Sums of squares for a spin-½ chain with XYY, ZZ and Z terms

Each site n ∈ ℤ has a spin ½, with Pauli matrices Xₙ, Yₙ, Zₙ, and

H = Σₙ [−XₙYₙ₊₁Yₙ₊₂ − ZₙZₙ₊₁ + 0.25 Zₙ].

Bound the ground-state energy per site, e, by writing H as a constant plus squares.

Bounds are rounded outwards (lower ones down, upper ones up), but values after ≈ are rounded to the nearest. Gaps come from the printed numbers.

Term by term, e ≥ −2.25. Anticommuting terms do better, with a term shared among its translates where that helps: (−(1/3)X₁Y₂Y₃ − (1/3)X₂Y₃Y₄ − (1/3)X₃Y₄Y₅ + 0.25Z₃)² = 19/48, which leaves −Z₁Z₂, so e ≥ −√(19/48) − 1 ≥ −1.630.

A square A†A has a nonnegative mean, and a Pauli string's lies in [−1, 1]. Write ≃ for equality once summed over translates.
A = 9 − 8Z₁Z₂ − 4X₂Y₃Y₄ has A†A = 161 − 144Z₁Z₂ − 72X₂Y₃Y₄ ≃ 161 − 144Z₁Z₂ − 72X₁Y₂Y₃.
B = 9 + 6Z₃ − 4X₁Y₂Y₃ − 4X₂Y₃Y₄ − 4X₃Y₄Y₅ has B†B = 165 + 108Z₃ − 72X₁Y₂Y₃ − 72X₂Y₃Y₄ − 72X₃Y₄Y₅ ≃ 165 + 108Z₁ − 216X₁Y₂Y₃.
The summand of H is then ≃ (1/144) A†A + (1/432) B†B − 3/2, so e ≥ −3/2 ≈ −1.5000.

A better choice:
C = 7 − 4Z₁ + 6Z₂ − 5Z₁Z₂ − X₁Y₂Y₃ − 3X₂Y₃Y₄ − 2iY₂Y₃Y₄ has C†C = 140 − 116Z₁ + 112Z₂ − 118Z₁Z₂ − 14X₁Y₂Y₃ + 10Y₁X₂Y₃ − 66X₂Y₃Y₄ + 44Z₁X₂Y₃Y₄ ≃ 140 − 4Z₁ − 118Z₁Z₂ − 80X₁Y₂Y₃ + 10Y₁X₂Y₃ + 44Z₁X₂Y₃Y₄.
D = 12 − 8Z₁Z₂ − 3iX₁Y₂X₃ − 4X₁Y₂Y₃ − 5X₂Y₃Y₄ − 3Y₂X₃Y₄ + 4iY₂Y₃Y₄ has D†D = 283 + 40Z₂ + 48Z₃ − 192Z₁Z₂ + 30Z₂Z₃ − 96X₁Y₂Y₃ + 64Y₁X₂Y₃ − 120X₂Y₃Y₄ − 72Y₂X₃Y₄ − 64Z₁X₂Y₃Y₄ ≃ 283 + 88Z₁ − 162Z₁Z₂ − 216X₁Y₂Y₃ − 8Y₁X₂Y₃ − 64Z₁X₂Y₃Y₄.
The summand of H is then ≃ 0.0043 C†C + 0.00303 D†D − 1.45949 + 0.00056 Z₁ − 0.00174 Z₁Z₂ − 0.00152 X₁Y₂Y₃ − 0.01876 Y₁X₂Y₃ + 0.00472 Z₁X₂Y₃Y₄, so e ≥ −1.48679, after subtracting the sizes of the leftover strings.

Matrix-product states of bond dimension χ give e ≤ −1.333 (χ = 2), −1.4126 (χ = 4) and −1.4130 (χ = 8 to 32). From its unrounded means, the best has ⟨C†C⟩ = 3.97 and ⟨D†D⟩ = 12.76. With their weights these contribute 0.0171 + 0.0387 = 0.0558 to its excess of about 0.0738 over −1.48679, and the leftover strings the rest. The best product state found has −1.2500, which puts the correlation energy at about 0.1630. Gaps to −1.4130 below are fractions of that.

A semidefinite program finds the best squares built from all strings, of limited length, in a window of sites, with leftover terms of H bounded by their size:

most factors | most sites spanned | window | strings | e ≥ | gap | time
1 | 1 | 4 | 13 | −2.25 | 513% | 0.01 s
1 | 1 | 12 | 37 | −2.25 | 513% | 0.01 s
2 | 2 | 4 | 40 | −1.524 | 68% | 0.02 s
2 | 2 | 10 | 112 | −1.452 | 24% | 0.05 s
2 | 3 | 6 | 100 | −1.448 | 21% | 0.04 s
3 | 3 | 4 | 112 | −1.452 | 24% | 0.03 s
3 | 3 | 6 | 208 | −1.443 | 18% | 0.1 s
2 | 3 | 10 | 184 | −1.432 | 12% | 0.1 s
3 | 3 | 8 | 304 | −1.4175 | 2.8% | 0.6 s
3 | 3 | 12 | 496 | −1.4155 | 1.5% | 5 s
3 | 4 | 6 | 397 | −1.443 | 18% | 0.6 s
4 | 4 | 6 | 640 | −1.443 | 18% | 3 s

So −1.4155 ≤ e ≤ −1.4130. The lower bound comes from the row (3, 3, 12), by a separate certificate that is not printed. The row (2, 3, 10) falls from −1.432 to −1.457 when the squares may not use Yₙ anywhere, −1.448 without XₙYₙ₊₁, −1.447 without Xₙ, −1.440 without YₙYₙ₊₁, −1.439 without XₙZₙ₊₁, −1.439 without ZₙYₙ₊₁, −1.436 without ZₙXₙ₊₁ and −1.434 without YₙZₙ₊₁. Other strings, which it uses no more than these, were not tested.

uncertified mean | best row's optimum | trial state
XₙYₙ₊₁Yₙ₊₂ | 0.305 | 0.295
ZₙZₙ₊₁ | 0.902 | 0.905
Zₙ | −0.835 | −0.849
YₙXₙ₊₁Yₙ₊₂ | 0.303 | 0.295
ZₙXₙ₊₁Yₙ₊₂Yₙ₊₃ | −0.266 | −0.271